# A lower bound for every wave function made of electron pairs in fixed orbitals: 6 electrons in 5 orbitals of ethynol with its C1–C2–O angle at 80°

Ethynol (C₂H₂O, SMILES C#CO, with its heavy atoms numbered from the left), with its C1–C2–O angle set to 80°. It lies in the xy plane. Bond lengths in Å: C1–C2 1.20. We keep 6 electrons in 5 localized RHF/def2-SVP orbitals, and freeze the other 16. Filled in the mean field: 1 = sp(O), 2 = sp(C2), 3 = πz(C1–C2). Empty: 4 = p(C1), 5 = πz*(C1–C2).

H = Σ h_pq E_pq + ½ Σ (pq|rs) (E_pq E_rs − δ_qr E_ps), where E_pq = a†_p↑ a_q↑ + a†_p↓ a_q↓. It is defined by these rounded integrals, in units of 5 millihartree, with h_pq = h_qp and (pq|rs) = (qp|rs) = (rs|pq). Any others are zero.
h11 = −564, h22 = −464, h33 = −456, h44 = −416, h55 = −415, h12 = 19, h14 = −12, h24 = −8, h35 = 31
(11|11) = 171, (11|22) = 58, (11|33) = 62, (11|44) = 81, (11|55) = 66, (22|22) = 122, (22|33) = 73, (22|44) = 65, (22|55) = 99, (33|33) = 102, (33|44) = 97, (33|55) = 92, (44|44) = 122, (44|55) = 84, (55|55) = 107
(12|12) = 1, (14|14) = 6, (15|15) = 1, (23|23) = 3, (24|24) = 5, (25|25) = 12, (34|34) = 4, (35|35) = 22, (45|45) = 2
(11|12) = 1, (11|14) = 21, (11|24) = 5, (11|35) = −2, (22|14) = −1, (22|24) = −10, (22|35) = −21, (33|12) = −1, (33|14) = −4, (33|24) = 5, (33|35) = 9, (44|12) = −1, (44|14) = −3, (44|24) = 11, (44|35) = 17, (55|12) = −1, (55|14) = −2, (55|24) = −2, (55|35) = −11
(12|14) = 1, (13|34) = −1, (14|24) = −1, (14|35) = −2, (15|25) = −1, (15|34) = −1, (23|25) = −5, (23|34) = 1, (23|45) = 1, (24|35) = 7, (25|34) = 1, (25|45) = −1, (34|45) = 3

Proved bounds are rounded outwards, the gaps between them come from the printed numbers, and a number after “at most” is rounded up. Means, estimates and other approximate numbers below are rounded one at a time, so a list of them can miss its exact total in the last digit, and one that shows as zero may just be small.

Let E be the lowest energy of 6 electrons among states in which each of these orbitals is either empty or doubly occupied (seniority zero). They include perfect pairing, the antisymmetrized geminal power and pair coupled cluster in these orbitals, so a lower bound on E limits the expectation value of H in any of those wave functions.

## Pairs as hard-core bosons

Let b_p = a_p↓ a_p↑ and N_p = b_p†b_p, which is 0 or 1. The b of different orbitals commute, and b_p b_p† = 1 − N_p. On these states
H = Σ_p (2 h_pp + (pp|pp)) N_p + Σ_{p<q} (4 (pp|qq) − 2 K_pq) N_p N_q + Σ_{p<q} K_pq (b_p†b_q + b_q†b_p),
with K_pq = (pq|pq). Count departures from the mean-field state Φ by x_i = 1 − N_i for its filled orbitals and x_a = N_a for its empty ones. Then the first two sums are
D = −1809 + 479 x1 + 290 x2 + 276 x3 + 232 x4 + 235 x5 + 230 x1x2 + 248 x1x3 − 312 x1x4 − 262 x1x5 + 286 x2x3 − 250 x2x4 − 372 x2x5 − 380 x3x4 − 324 x3x5 + 332 x4x5

## A trial state

Moving a pair from i to a raises D by some Δ. If that were the only excitation, it would have the amplitude −t, with t = K/(Δ/2 + √(Δ²/4 + K²)), and would lower the energy by K t. These are the main ones.

| i → a | K | Δ | t | K t |
| --- | --- | --- | --- | --- |
| 1 → 4 | 6 | 399 | 0.015 | 0.09 |
| 1 → 5 | 1 | 452 | 0.002 | 0.00 |
| 2 → 4 | 5 | 272 | 0.018 | 0.09 |
| 2 → 5 | 12 | 153 | 0.078 | 0.94 |
| 3 → 4 | 4 | 128 | 0.031 | 0.12 |
| 3 → 5 | 22 | 187 | 0.116 | 2.55 |

Tuning the amplitudes numerically for the lowest energy gives
ψ = exp(−0.01 b4†b1 − 0.02 b4†b2 − 0.07 b5†b2 − 0.03 b4†b3 − 0.11 b5†b3) Φ.
Summing exactly over its 9 configurations gives ⟨x⟩ ≈ (0.000, 0.005, 0.013, 0.001, 0.017). D has the mean −1805.77 and the hops −6.90, both rounded up, so E ≤ −1812.67.

## A nearly linear bound on D

The squares will need a positive multiple of each x, so first get rid of most of D's products. They are large, but they are nearly those of the square of the total charge. With y_i = −x_i and y_a = x_a, the sum Σ y is zero, so we may subtract (Σ λ_p y_p)(Σ y). That takes λ_p + λ_q from the coefficient of each y_p y_q, and λ_p from that of x_p, as x² = x. If every y_p y_q had the same coefficient, taking each λ to be half of it would remove them all. In general we tune the λ numerically for the best final bound, together with the bounds on the products that remain. That tuning allows the square of any combination of the b, or of the b†, and not only the simpler squares in the next section. Tuning the λ, with general squares and nothing rounded, reaches a lower bound of about −1812.83 (computed, not proved). With
λ = (89, 100, 186, 159, 173),
D = −1809 + 390 x1 + 190 x2 + 90 x3 + 73 x4 + 62 x5 + 41 x1x2 − 27 x1x3 − 64 x1x4 + 9 x2x4 − 99 x2x5 − 35 x3x4 + 35 x3x5
Keep each positive product k_ia x_i x_a whose filled and empty orbitals are joined by a hop, and drop the other positive products. Bound each negative one by its own x, using x_p (1 − x_q) ≥ 0:
−27 x1x3 ≥ −27 x1, −64 x1x4 ≥ −64 x1, −99 x2x5 ≥ −99 x2, −35 x3x4 ≥ −35 x4
That leaves
D ≥ −1809 + 299 x1 + 91 x2 + 90 x3 + 38 x4 + 62 x5 + 9 x2x4 + 35 x3x5

## Squares that vanish to first order

To first order in its amplitudes, a state like ψ is annihilated by B_i = b_i† + Σ_a t_ia b_a† and by B_a = b_a + Σ_i t_ia b_i. Subtract Σ z_p B_p†B_p from H. Subtract the square of b_i†b_a + t_ia too, with the weight k_ia, which uses up a kept product and costs k_ia t_ia². That removes the hop between i and a exactly if t_ia = K_ia/(z_i + z_a + k_ia). The squares of the B also contain z_p x_p + r_p (1 − x_p), where r_p = Σ_q z_q t_pq², which we round up, and the r are what lowers the bound. A hop c between two filled or two empty orbitals becomes a square when |c| (x_p + x_q) is added, so that is taken from the x too. The z should be as large as all this allows. Subtracting μ Σ y trades the filled orbitals' coefficients against the empty ones'. The numerically tuned value μ = −26 leaves room for
z = (271.9, 62.5, 63.1, 62.6, 87.6)
B1 = b1† + (6/334.5) b4† + (1/359.5) b5†
B2 = b2† + (5/134.1) b4† + (12/150.1) b5†
B3 = b3† + (4/125.7) b4† + (22/185.7) b5†
B4 = b4 + (6/334.5) b1 + (5/134.1) b2 + (4/125.7) b3
B5 = b5 + (1/359.5) b1 + (12/150.1) b2 + (22/185.7) b3

The squares' cross terms also change the hops between two filled or two empty orbitals, to c = K_pq − Σ_s z_s t_ps t_qs. The table below adds up their unrounded sizes for each orbital, and rounds up. The c are about
0.94 for 1–2, −0.06 for 1–3, 2.10 for 2–3, 1.56 for 4–5

| orbital | coefficient of x, with μ | z | r | sizes of its leftover hops | what is left |
| --- | --- | --- | --- | --- | --- |
| 1 | 273 | 271.9 | 0.021 | 1.01 | 0.111 |
| 2 | 65 | 62.5 | 0.647 | 3.04 | 0.107 |
| 3 | 64 | 63.1 | 1.293 | 2.17 | 0.023 |
| 4 | 64 | 62.6 | 0.239 | 1.57 | 0.069 |
| 5 | 88 | 87.6 | 1.288 | 1.57 | 0.118 |

No leftover is negative. The terms k t² add up to at most 0.504. Hence E ≥ −1809 − 0.021 − 0.647 − 1.293 − 0.239 − 1.288 − 0.504 = −1812.992.

The lower bound is at most 0.33 below the upper bound. Evaluating each nonnegative part in ψ shows where that slack lies.

| part | slack |
| --- | --- |
| the squares for the filled orbitals | 0.05 |
| the squares for the empty orbitals | 0.06 |
| the squares for the leftover hops | 0.12 |
| the squares of the b_i†b_a + t | 0.01 |
| the products that were dropped or bounded | 0.06 |
| the leftover terms in x, and rounding | 0.01 |
| rounding of the total and of the rows above | 0.02 |

## Putting the other hops to work

A hop K between two filled or two empty orbitals was paid for by the plain square of b_p + b_q or its adjoint, which doesn't vanish on ψ. Use the square of B_p + B_q instead. It pays for part of the main hops as well, and should win back up to about K Σ_s (t_ps + t_qs)².

| hop | K | estimated gain |
| --- | --- | --- |
| 1–2 | 1 | 0.01 |
| 2–3 | 3 | 0.13 |
| 4–5 | 2 | 0.07 |

Do this for 1–2, 2–3 and 4–5. So subtract Σ Z_pq B_p†B_q, where the matrix Z has z on its diagonal and these K off it, and is positive definite. The amplitudes must now solve Σ_j Z_ij t_ja + Σ_b t_ib Z_ba + k_ia t_ia = K_ia, and r_p = Σ t_pq Z_qs t_sp. With μ = −27, take
z = (271.8, 63.6, 63.3, 64.7, 89.8)
B1 = b1† + 0.0177 b4† + 0.0025 b5†
B2 = b2† + 0.0346 b4† + 0.0755 b5†
B3 = b3† + 0.0286 b4† + 0.1155 b5†
B4 = b4 + 0.0177 b1 + 0.0346 b2 + 0.0286 b3
B5 = b5 + 0.0025 b1 + 0.0755 b2 + 0.1155 b3

The squares' cross terms also change the hops between two filled or two empty orbitals, to c = K_pq − Z_pq − Σ t_ps Z_su t_uq. The table below adds up their unrounded sizes for each orbital, and rounds up. The c are about
−0.06 for 1–2, −0.06 for 1–3, −0.86 for 2–3, −0.41 for 4–5

| orbital | coefficient of x, with μ | z | r | sizes of its leftover hops | what is left |
| --- | --- | --- | --- | --- | --- |
| 1 | 272 | 271.8 | 0.022 | 0.13 | 0.092 |
| 2 | 64 | 63.6 | 0.6 | 0.92 | 0.08 |
| 3 | 63 | 63.3 | 1.265 | 0.93 | 0.035 |
| 4 | 65 | 64.7 | 0.221 | 0.41 | 0.111 |
| 5 | 89 | 89.8 | 1.262 | 0.41 | 0.052 |

No leftover is negative. Rounding the amplitudes leaves hops between filled and empty orbitals whose sizes add up to at most 0.039. The terms k t² add up to at most 0.478. Hence E ≥ −1809 − 0.022 − 0.6 − 1.265 − 0.221 − 1.262 − 0.039 − 0.478 = −1812.887.

The lower bound is at most 0.22 below the upper bound. Evaluating each nonnegative part in ψ shows where that slack lies.

| part | slack |
| --- | --- |
| the squares for the filled orbitals | 0.04 |
| the squares for the empty orbitals | 0.05 |
| the squares for the leftover hops | 0.01 |
| the squares of the b_i†b_a + t | 0.01 |
| the products that were dropped or bounded | 0.06 |
| the leftover terms in x, and rounding | 0.05 |

## Is the true ground state paired?

Now allow any state, and let E′ be the lowest energy of all. Diagonalizing numerically gives E′ ≈ −1813.925. That is below the lower bound on E, which suggests that the answer is no, but isn't a proof.

H is small enough to diagonalize numerically, so we use the ground state and its energy to choose a short trial state, allowing up to six configurations and 20 determinants in all. For an upper bound, mix these configurations, where |2↑2↓0⟩ means a†_1↑ a†_1↓ a†_2↑ a†_3↑ a†_3↓ a†_4↓ acting on the vacuum, and so on:
φ1 = |22200⟩
φ2 = |22002⟩
φ3 = |20202⟩
φ4 = |2↑↑↓↓⟩ + |2↑↓↑↓⟩ − 2|2↑↓↓↑⟩ − 2|2↓↑↑↓⟩ + |2↓↑↓↑⟩ + |2↓↓↑↑⟩
φ5 = |2↑2↓0⟩ − |2↓2↑0⟩
φ6 = |22020⟩
The determinant |22200⟩ has the energy −2·564 − 2·464 − 2·456 + 171 + 122 + 102 + 4·58 + 4·62 + 4·73 − 2·1 − 2·3 = −1809. By the Slater–Condon rules, the lower triangle of ⟨φi|H + 1809|φj⟩ is
φ1: 0
φ2: 22, 187
φ3: 12, 3, 153
φ4: −42, −36, 6, 1644
φ5: 0, 0, −2, −222, 168
φ6: 4, 2, 0, 6, −2, 128
Take ψ′ = 100 φ1 − 11 φ2 − 7 φ3 + 3 φ4 + 3 φ5 − 3 φ6. Then ⟨ψ′|H + 1809|ψ′⟩ = −46482 and ⟨ψ′|ψ′⟩ = 10305, so E′ ≤ −1809 − 46482/10305 ≤ −1813.51.

That is below the bound on E, so every paired wave function in these orbitals misses the true energy by at least 0.62.

## Result

So, rounding outwards, −1812.89 ≤ E ≤ −1812.67 is proved for this Hamiltonian. The window is 0.22 wide (about 1.1 millihartree), against the 3.67 by which the upper bound lies below the mean-field determinant. Diagonalizing in floating point gives E ≈ −1812.70, which isn't part of the proof.

# The same method for 6 electrons in 5 orbitals of ethynol with its C1–C2–O angle at 100°

Ethynol (C₂H₂O, SMILES C#CO, with its heavy atoms numbered from the left), with its C1–C2–O angle set to 100°. It lies in the xy plane. Bond lengths in Å: C1–C2 1.20. We keep 6 electrons in 5 localized RHF/def2-SVP orbitals, and freeze the other 16. Filled in the mean field: 1 = sp(O), 2 = p(C1) + sp(C2), 3 = πz(C1–C2). Empty: 4 = π*(C1–C2), 5 = πz*(C1–C2).

H = Σ h_pq E_pq + ½ Σ (pq|rs) (E_pq E_rs − δ_qr E_ps), where E_pq = a†_p↑ a_q↑ + a†_p↓ a_q↓. It is defined by these rounded integrals, in units of 5 millihartree, with h_pq = h_qp and (pq|rs) = (qp|rs) = (rs|pq). Any others are zero.
h11 = −552, h22 = −464, h33 = −451, h44 = −405, h55 = −408, h12 = 18, h14 = −4, h24 = 1, h35 = 31
(11|11) = 178, (11|22) = 57, (11|33) = 55, (11|44) = 57, (11|55) = 65, (22|22) = 109, (22|33) = 79, (22|44) = 81, (22|55) = 95, (33|33) = 101, (33|44) = 94, (33|55) = 93, (44|44) = 111, (44|55) = 87, (55|55) = 106
(15|15) = 2, (23|23) = 4, (24|24) = 19, (25|25) = 9, (34|34) = 4, (35|35) = 23, (45|45) = 3
(11|12) = −1, (11|14) = 2, (11|24) = 1, (11|35) = −6, (22|24) = −17, (22|35) = −15, (33|12) = 1, (33|14) = 1, (33|24) = 8, (33|35) = 8, (44|12) = 1, (44|14) = 1, (44|24) = 14, (44|35) = 13, (55|14) = 1, (55|24) = −6, (55|35) = −11
(12|35) = 1, (14|24) = 1, (14|35) = 1, (15|25) = −1, (23|25) = −4, (23|34) = 1, (23|45) = 3, (24|35) = 15, (25|34) = 2, (25|45) = −2, (34|45) = 2

Let E be the lowest energy of 6 electrons among states in which each of these orbitals is either empty or doubly occupied (seniority zero).

## Pairs as hard-core bosons

On these states
H = Σ_p (2 h_pp + (pp|pp)) N_p + Σ_{p<q} (4 (pp|qq) − 2 K_pq) N_p N_q + Σ_{p<q} K_pq (b_p†b_q + b_q†b_p),
with K_pq = (pq|pq). Count departures from the mean-field state Φ by x_i = 1 − N_i for its filled orbitals and x_a = N_a for its empty ones. Then the first two sums are
D = −1790 + 478 x1 + 283 x2 + 273 x3 + 183 x4 + 234 x5 + 228 x1x2 + 220 x1x3 − 228 x1x4 − 256 x1x5 + 308 x2x3 − 286 x2x4 − 362 x2x5 − 368 x3x4 − 326 x3x5 + 342 x4x5

## A trial state

| i → a | K | Δ | t | K t |
| --- | --- | --- | --- | --- |
| 1 → 5 | 2 | 456 | 0.004 | 0.01 |
| 2 → 4 | 19 | 180 | 0.104 | 1.98 |
| 2 → 5 | 9 | 155 | 0.058 | 0.52 |
| 3 → 4 | 4 | 88 | 0.045 | 0.18 |
| 3 → 5 | 23 | 181 | 0.125 | 2.88 |

Tuning the amplitudes numerically for the lowest energy gives
ψ = exp(−0.1 b4†b2 − 0.05 b5†b2 − 0.04 b4†b3 − 0.12 b5†b3) Φ.
Summing exactly over its 6 configurations gives ⟨x⟩ ≈ (0.000, 0.012, 0.016, 0.011, 0.017). D has the mean −1785.1494 and the hops −10.2509, both rounded up, so E ≤ −1795.40.

## A nearly linear bound on D

With y_i = −x_i and y_a = x_a, the sum Σ y is zero, so we may subtract (Σ λ_p y_p)(Σ y). Tuning the λ, with general squares and nothing rounded, reaches a lower bound of about −1796.70 (computed, not proved). With
λ = (70, 158, 150, 158, 184),
D = −1790 + 408 x1 + 125 x2 + 123 x3 + 25 x4 + 50 x5 − 2 x1x5 + 30 x2x4 − 20 x2x5 − 60 x3x4 + 8 x3x5
Keep each positive product k_ia x_i x_a whose filled and empty orbitals are joined by a hop, and drop the other positive products. Bound each negative one by its own x, using x_p (1 − x_q) ≥ 0:
−2 x1x5 ≥ −2 x1, −20 x2x5 ≥ −20 x2, −60 x3x4 ≥ −27 x3 − 33 x4
That leaves
D ≥ −1790 + 406 x1 + 105 x2 + 96 x3 − 8 x4 + 50 x5 + 30 x2x4 + 8 x3x5

## Squares that vanish to first order

Subtract Σ z_p B_p†B_p from H. Subtract the square of b_i†b_a + t_ia too, with the weight k_ia, which uses up a kept product and costs k_ia t_ia². That removes the hop between i and a exactly if t_ia = K_ia/(z_i + z_a + k_ia). The numerically tuned value μ = −52 leaves room for
z = (353.8, 51.5, 43.4, 43, 100.9)
B1 = b1† + (2/454.7) b5†
B2 = b2† + (19/124.5) b4† + (9/152.4) b5†
B3 = b3† + (4/86.4) b4† + (23/152.3) b5†
B4 = b4 + (19/124.5) b2 + (4/86.4) b3
B5 = b5 + (2/454.7) b1 + (9/152.4) b2 + (23/152.3) b3

The squares' cross terms also change the hops between two filled or two empty orbitals, to c = K_pq − Σ_s z_s t_ps t_qs. The table below adds up their unrounded sizes for each orbital, and rounds up. The c are about
−0.03 for 1–2, −0.07 for 1–3, 2.80 for 2–3, 2.23 for 4–5

| orbital | coefficient of x, with μ | z | r | sizes of its leftover hops | what is left |
| --- | --- | --- | --- | --- | --- |
| 1 | 354 | 353.8 | 0.002 | 0.1 | 0.102 |
| 2 | 53 | 51.5 | 1.354 | 2.83 | 0.024 |
| 3 | 44 | 43.4 | 2.394 | 2.87 | 0.124 |
| 4 | 44 | 43 | 1.293 | 2.24 | 0.053 |
| 5 | 102 | 100.9 | 1.177 | 2.24 | 0.037 |

No leftover is negative. The terms k t² add up to at most 0.882. Hence E ≥ −1790 − 0.002 − 1.354 − 2.394 − 1.293 − 1.177 − 0.882 = −1797.102.

The lower bound is at most 1.71 below the upper bound.

| part | slack |
| --- | --- |
| the squares for the filled orbitals | 0.21 |
| the squares for the empty orbitals | 0.25 |
| the squares for the leftover hops | 0.24 |
| the squares of the b_i†b_a + t | 0.10 |
| the products that were dropped or bounded | 0.89 |
| the leftover terms in x, and rounding | 0.01 |
| rounding of the total and of the rows above | 0.01 |

## Putting the other hops to work

A hop K between two filled or two empty orbitals was paid for by the plain square of b_p + b_q or its adjoint, which doesn't vanish on ψ. Use the square of B_p + B_q instead.

| hop | K | estimated gain |
| --- | --- | --- |
| 2–3 | 4 | 0.33 |
| 4–5 | 3 | 0.25 |

Do this for 2–3 and 4–5. So subtract Σ Z_pq B_p†B_q, where the matrix Z has z on its diagonal and these K off it, and is positive definite. The amplitudes must now solve Σ_j Z_ij t_ja + Σ_b t_ib Z_ba + k_ia t_ia = K_ia, and r_p = Σ t_pq Z_qs t_sp. With μ = −53, take
z = (352.8, 52.1, 44.1, 45.4, 103.4)
B1 = b1† + 0.0044 b5†
B2 = b2† + 0.1468 b4† + 0.0513 b5†
B3 = b3† + 0.0332 b4† + 0.1459 b5†
B4 = b4 + 0.1468 b2 + 0.0332 b3
B5 = b5 + 0.0044 b1 + 0.0513 b2 + 0.1459 b3

The squares' cross terms also change the hops between two filled or two empty orbitals, to c = K_pq − Z_pq − Σ t_ps Z_su t_uq. The table below adds up their unrounded sizes for each orbital, and rounds up. The c are about
−0.03 for 1–2, −0.07 for 1–3, −1.06 for 2–3, −0.70 for 4–5

| orbital | coefficient of x, with μ | z | r | sizes of its leftover hops | what is left |
| --- | --- | --- | --- | --- | --- |
| 1 | 353 | 352.8 | 0.003 | 0.1 | 0.103 |
| 2 | 52 | 52.1 | 1.296 | 1.09 | 0.106 |
| 3 | 43 | 44.1 | 2.281 | 1.14 | 0.041 |
| 4 | 45 | 45.4 | 1.211 | 0.7 | 0.111 |
| 5 | 103 | 103.4 | 1.143 | 0.7 | 0.043 |

No leftover is negative. Rounding the amplitudes leaves hops between filled and empty orbitals whose sizes add up to at most 0.037. The terms k t² add up to at most 0.817. Hence E ≥ −1790 − 0.003 − 1.296 − 2.281 − 1.211 − 1.143 − 0.037 − 0.817 = −1796.788.

The lower bound is at most 1.39 below the upper bound.

| part | slack |
| --- | --- |
| the squares for the filled orbitals | 0.16 |
| the squares for the empty orbitals | 0.19 |
| the squares for the leftover hops | 0.02 |
| the squares of the b_i†b_a + t | 0.08 |
| the products that were dropped or bounded | 0.89 |
| the leftover terms in x, and rounding | 0.04 |
| rounding of the total and of the rows above | 0.01 |

## Testing a natural-orbital functional

Piris's functional PNOF7 prescribes the means of x_p x_q and b_p†b_q directly, without a wave function. Pair the orbitals as 2–4 and 3–5, and let φ_p = √(⟨x_p⟩(1 − ⟨x_p⟩)). The two orbitals of a pair are excited together, with ⟨b_i†b_a⟩ = −φ_i. Orbitals of different pairs are excited independently, and yet have ⟨b_p†b_q⟩ = −φ_p φ_q. With ⟨x⟩ = 0.014 and 0.019 for the pairs, which is near its minimum, and 0 for any other orbital, its energy is about −1795.45. That is above the proved bound, so this test doesn't rule these means out.

## Is the true ground state paired?

Now allow any state, and let E′ be the lowest energy of all. Diagonalizing numerically gives E′ ≈ −1801.166. That is below the lower bound on E, which suggests that the answer is no, but isn't a proof.

H is small enough to diagonalize numerically, so we use the ground state and its energy to choose a short trial state, allowing up to six configurations and 20 determinants in all. For an upper bound, mix these configurations, where |2↑2↓0⟩ means a†_1↑ a†_1↓ a†_2↑ a†_3↑ a†_3↓ a†_4↓ acting on the vacuum, and so on:
φ1 = |22200⟩
φ2 = |2↑↑↓↓⟩ + |2↑↓↑↓⟩ − 2|2↑↓↓↑⟩ − 2|2↓↑↑↓⟩ + |2↓↑↓↑⟩ + |2↓↓↑↑⟩
φ3 = |22002⟩
φ4 = |20220⟩
φ5 = |2↑2↓0⟩ − |2↓2↑0⟩
φ6 = |22↑0↓⟩ − |22↓0↑⟩
The determinant |22200⟩ has the energy −2·552 − 2·464 − 2·451 + 178 + 109 + 101 + 4·57 + 4·55 + 4·79 − 2·4 = −1790. By the Slater–Condon rules, the lower triangle of ⟨φi|H + 1790|φj⟩ is
φ1: 0
φ2: −90, 1710
φ3: 23, −72, 181
φ4: 19, −72, 0, 180
φ5: 2, −174, 0, 64, 160
φ6: 2, 78, −36, 0, 54, 206
Take ψ′ = 20 φ1 + φ2 − 2 φ3 − 2 φ4 + 2 φ5 − φ6. Then ⟨ψ′|H + 1790|ψ′⟩ = −4028 and ⟨ψ′|ψ′⟩ = 430, so E′ ≤ −1790 − 4028/430 ≤ −1799.36.

That is below the bound on E, so every paired wave function in these orbitals misses the true energy by at least 2.57.

## Result

So, rounding outwards, −1796.79 ≤ E ≤ −1795.40 is proved for this Hamiltonian. The window is 1.39 wide (about 6.9 millihartree), against the 5.4 by which the upper bound lies below the mean-field determinant. Diagonalizing in floating point gives E ≈ −1795.42, which isn't part of the proof.

# The same method for two C–C π bonds and one lone pair of ethynol with its C1–C2–O angle at 120°

Ethynol (C₂H₂O, SMILES C#CO, with its heavy atoms numbered from the left), with its C1–C2–O angle set to 120°. It lies in the xy plane. Bond lengths in Å: C1–C2 1.20. We keep 6 electrons in 5 localized RHF/def2-SVP orbitals, and freeze the other 16. Filled in the mean field: 1 = sp(O), 2 = π(C1–C2), 3 = πz(C1–C2). Empty: 4 = π*(C1–C2), 5 = πz*(C1–C2).

H = Σ h_pq E_pq + ½ Σ (pq|rs) (E_pq E_rs − δ_qr E_ps), where E_pq = a†_p↑ a_q↑ + a†_p↓ a_q↓. It is defined by these rounded integrals, in units of 5 millihartree, with h_pq = h_qp and (pq|rs) = (qp|rs) = (rs|pq). Any others are zero.
h11 = −545, h22 = −463, h33 = −453, h44 = −396, h55 = −401, h12 = 17, h14 = 2, h24 = 12, h35 = 29
(11|11) = 177, (11|22) = 56, (11|33) = 52, (11|44) = 53, (11|55) = 64, (22|22) = 100, (22|33) = 85, (22|44) = 93, (22|55) = 92, (33|33) = 99, (33|44) = 91, (33|55) = 95, (44|44) = 105, (44|55) = 91, (55|55) = 104
(12|12) = 1, (14|14) = 2, (15|15) = 2, (23|23) = 4, (24|24) = 27, (25|25) = 6, (34|34) = 3, (35|35) = 25, (45|45) = 4
(11|12) = −3, (11|14) = −12, (11|24) = −5, (11|35) = −9, (22|14) = 3, (22|24) = −12, (22|35) = −9, (33|12) = 2, (33|14) = 4, (33|24) = 5, (33|35) = 5, (44|12) = 2, (44|14) = 5, (44|24) = 7, (44|35) = 6, (55|14) = 2, (55|24) = −6, (55|35) = −8
(12|24) = 3, (12|35) = 2, (14|24) = 2, (14|35) = 2, (23|25) = −2, (23|34) = 1, (23|45) = 3, (24|35) = 20, (25|34) = 3, (25|45) = −2, (34|45) = 1

Let E be the lowest energy of 6 electrons among states in which each of these orbitals is either empty or doubly occupied (seniority zero).

## Pairs as hard-core bosons

On these states
H = Σ_p (2 h_pp + (pp|pp)) N_p + Σ_{p<q} (4 (pp|qq) − 2 K_pq) N_p N_q + Σ_{p<q} K_pq (b_p†b_q + b_q†b_p),
with K_pq = (pq|pq). Count departures from the mean-field state Φ by x_i = 1 − N_i for its filled orbitals and x_a = N_a for its empty ones. Then the first two sums are
D = −1784 + 483 x1 + 272 x2 + 267 x3 + 197 x4 + 240 x5 + 222 x1x2 + 208 x1x3 − 208 x1x4 − 252 x1x5 + 332 x2x3 − 318 x2x4 − 356 x2x5 − 358 x3x4 − 330 x3x5 + 356 x4x5

## A trial state

| i → a | K | Δ | t | K t |
| --- | --- | --- | --- | --- |
| 1 → 4 | 2 | 472 | 0.004 | 0.01 |
| 1 → 5 | 2 | 471 | 0.004 | 0.01 |
| 2 → 4 | 27 | 151 | 0.1734 | 4.68 |
| 2 → 5 | 6 | 156 | 0.038 | 0.23 |
| 3 → 4 | 3 | 106 | 0.028 | 0.08 |
| 3 → 5 | 25 | 177 | 0.1385 | 3.46 |

Tuning the amplitudes numerically for the lowest energy gives
ψ = exp(−0.17 b4†b2 − 0.03 b5†b2 − 0.02 b4†b3 − 0.14 b5†b3) Φ.
Summing exactly over its 6 configurations gives ⟨x⟩ ≈ (0.000, 0.029, 0.020, 0.028, 0.020). D has the mean −1776.197 and the hops −16.125, both rounded up, so E ≤ −1792.32.

## A nearly linear bound on D

With y_i = −x_i and y_a = x_a, the sum Σ y is zero, so we may subtract (Σ λ_p y_p)(Σ y). Tuning the λ, with general squares and nothing rounded, reaches a lower bound of about −1792.93 (computed, not proved). With
λ = (49, 159, 173, 159, 197),
D = −1784 + 434 x1 + 113 x2 + 94 x3 + 38 x4 + 43 x5 + 14 x1x2 − 14 x1x3 − 6 x1x5 − 26 x3x4 + 40 x3x5
Keep each positive product k_ia x_i x_a whose filled and empty orbitals are joined by a hop, and drop the other positive products. Bound each negative one by its own x, using x_p (1 − x_q) ≥ 0:
−14 x1x3 ≥ −14 x1, −6 x1x5 ≥ −6 x1, −26 x3x4 ≥ −26 x3
That leaves
D ≥ −1784 + 414 x1 + 113 x2 + 68 x3 + 38 x4 + 43 x5 + 40 x3x5

## Squares that vanish to first order

Subtract Σ z_p B_p†B_p from H. Subtract the square of b_i†b_a + t_ia too, with the weight k_ia, which uses up a kept product and costs k_ia t_ia². That removes the hop between i and a exactly if t_ia = K_ia/(z_i + z_a + k_ia). The numerically tuned value μ = −14 leaves room for
z = (398.9, 96.4, 52.2, 52.1, 55.5)
B1 = b1† + (2/451) b4† + (2/454.4) b5†
B2 = b2† + (27/148.5) b4† + (6/151.9) b5†
B3 = b3† + (3/104.3) b4† + (25/147.7) b5†
B4 = b4 + (2/451) b1 + (27/148.5) b2 + (3/104.3) b3
B5 = b5 + (2/454.4) b1 + (6/151.9) b2 + (25/147.7) b3

The squares' cross terms also change the hops between two filled or two empty orbitals, to c = K_pq − Σ_s z_s t_ps t_qs. The table below adds up their unrounded sizes for each orbital, and rounds up. The c are about
0.95 for 1–2, −0.05 for 1–3, 3.36 for 2–3, 3.05 for 4–5

| orbital | coefficient of x, with μ | z | r | sizes of its leftover hops | what is left |
| --- | --- | --- | --- | --- | --- |
| 1 | 400 | 398.9 | 0.003 | 1 | 0.103 |
| 2 | 99 | 96.4 | 1.809 | 4.31 | 0.099 |
| 3 | 54 | 52.2 | 1.634 | 3.41 | 0.024 |
| 4 | 52 | 52.1 | 3.238 | 3.05 | 0.088 |
| 5 | 57 | 55.5 | 1.654 | 3.05 | 0.104 |

No leftover is negative. The terms k t² add up to at most 1.146. Hence E ≥ −1784 − 0.003 − 1.809 − 1.634 − 3.238 − 1.654 − 1.146 = −1793.484.

The lower bound is at most 1.17 below the upper bound.

| part | slack |
| --- | --- |
| the squares for the filled orbitals | 0.10 |
| the squares for the empty orbitals | 0.07 |
| the squares for the leftover hops | 0.43 |
| the squares of the b_i†b_a + t | 0.06 |
| the products that were dropped or bounded | 0.49 |
| the leftover terms in x, and rounding | 0.01 |
| rounding of the total and of the rows above | 0.01 |

## Putting the other hops to work

A hop K between two filled or two empty orbitals was paid for by the plain square of b_p + b_q or its adjoint, which doesn't vanish on ψ. Use the square of B_p + B_q instead.

| hop | K | estimated gain |
| --- | --- | --- |
| 1–2 | 1 | 0.04 |
| 2–3 | 4 | 0.35 |
| 4–5 | 4 | 0.35 |

Do this for 1–2, 2–3 and 4–5. So subtract Σ Z_pq B_p†B_q, where the matrix Z has z on its diagonal and these K off it, and is positive definite. The amplitudes must now solve Σ_j Z_ij t_ja + Σ_b t_ib Z_ba + k_ia t_ia = K_ia, and r_p = Σ t_pq Z_qs t_sp. With μ = −14, take
z = (399.8, 100.1, 54.9, 54.2, 57.7)
B1 = b1† + 0.004 b4† + 0.0043 b5†
B2 = b2† + 0.1738 b4† + 0.0295 b5†
B3 = b3† + 0.0152 b4† + 0.1627 b5†
B4 = b4 + 0.004 b1 + 0.1738 b2 + 0.0152 b3
B5 = b5 + 0.0043 b1 + 0.0295 b2 + 0.1627 b3

The squares' cross terms also change the hops between two filled or two empty orbitals, to c = K_pq − Z_pq − Σ t_ps Z_su t_uq. The table below adds up their unrounded sizes for each orbital, and rounds up. The c are about
−0.05 for 1–2, −0.05 for 1–3, −0.54 for 2–3, −0.77 for 4–5

| orbital | coefficient of x, with μ | z | r | sizes of its leftover hops | what is left |
| --- | --- | --- | --- | --- | --- |
| 1 | 400 | 399.8 | 0.003 | 0.1 | 0.103 |
| 2 | 99 | 100.1 | 1.729 | 0.59 | 0.039 |
| 3 | 54 | 54.9 | 1.56 | 0.59 | 0.07 |
| 4 | 52 | 54.2 | 3.066 | 0.78 | 0.086 |
| 5 | 57 | 57.7 | 1.587 | 0.78 | 0.107 |

No leftover is negative. Rounding the amplitudes leaves hops between filled and empty orbitals whose sizes add up to at most 0.037. The terms k t² add up to at most 1.059. Hence E ≥ −1784 − 0.003 − 1.729 − 1.56 − 3.066 − 1.587 − 0.037 − 1.059 = −1793.041.

The lower bound is at most 0.73 below the upper bound.

| part | slack |
| --- | --- |
| the squares for the filled orbitals | 0.06 |
| the squares for the empty orbitals | 0.04 |
| the squares for the leftover hops | 0.05 |
| the squares of the b_i†b_a + t | 0.04 |
| the products that were dropped or bounded | 0.49 |
| the leftover terms in x, and rounding | 0.05 |

## Testing a natural-orbital functional

Piris's functional PNOF7 prescribes the means of x_p x_q and b_p†b_q directly, without a wave function. Pair the orbitals as 2–4 and 3–5, and let φ_p = √(⟨x_p⟩(1 − ⟨x_p⟩)). With ⟨x⟩ = 0.035 and 0.024 for the pairs, which is near its minimum, and 0 for any other orbital, its energy is about −1793.02. That is very close to the proved bound, so we draw no conclusion from it.

## Is the true ground state paired?

Now allow any state, and let E′ be the lowest energy of all. Diagonalizing numerically gives E′ ≈ −1797.899. That is below the lower bound on E, which suggests that the answer is no, but isn't a proof.

H is small enough to diagonalize numerically, so we use the ground state and its energy to choose a short trial state, allowing up to six configurations and 20 determinants in all. For an upper bound, mix these configurations, where |2↑2↓0⟩ means a†_1↑ a†_1↓ a†_2↑ a†_3↑ a†_3↓ a†_4↓ acting on the vacuum, and so on:
φ1 = |22200⟩
φ2 = |2↑↑↓↓⟩ + |2↑↓↑↓⟩ − 2|2↑↓↓↑⟩ − 2|2↓↑↑↓⟩ + |2↓↑↓↑⟩ + |2↓↓↑↑⟩
φ3 = |20220⟩
φ4 = |22002⟩
φ5 = |2↑2↓0⟩ − |2↓2↑0⟩
The determinant |22200⟩ has the energy −2·545 − 2·463 − 2·453 + 177 + 100 + 99 + 4·56 + 4·52 + 4·85 − 2·1 − 2·4 = −1784. By the Slater–Condon rules, the lower triangle of ⟨φi|H + 1784|φj⟩ is
φ1: 0
φ2: −120, 2052
φ3: 27, −102, 151
φ4: 25, −102, 0, 177
φ5: −2, −90, 36, 0, 186
Take ψ′ = 20 φ1 + φ2 − 3 φ3 − 2 φ4 + φ5. Then ⟨ψ′|H + 1784|ψ′⟩ = −5191 and ⟨ψ′|ψ′⟩ = 427, so E′ ≤ −1784 − 5191/427 ≤ −1796.15.

That is below the bound on E, so every paired wave function in these orbitals misses the true energy by at least 3.1.

## Result

So, rounding outwards, −1793.05 ≤ E ≤ −1792.32 is proved for this Hamiltonian. The window is 0.73 wide (about 3.6 millihartree), against the 8.32 by which the upper bound lies below the mean-field determinant. Diagonalizing in floating point gives E ≈ −1792.34, which isn't part of the proof.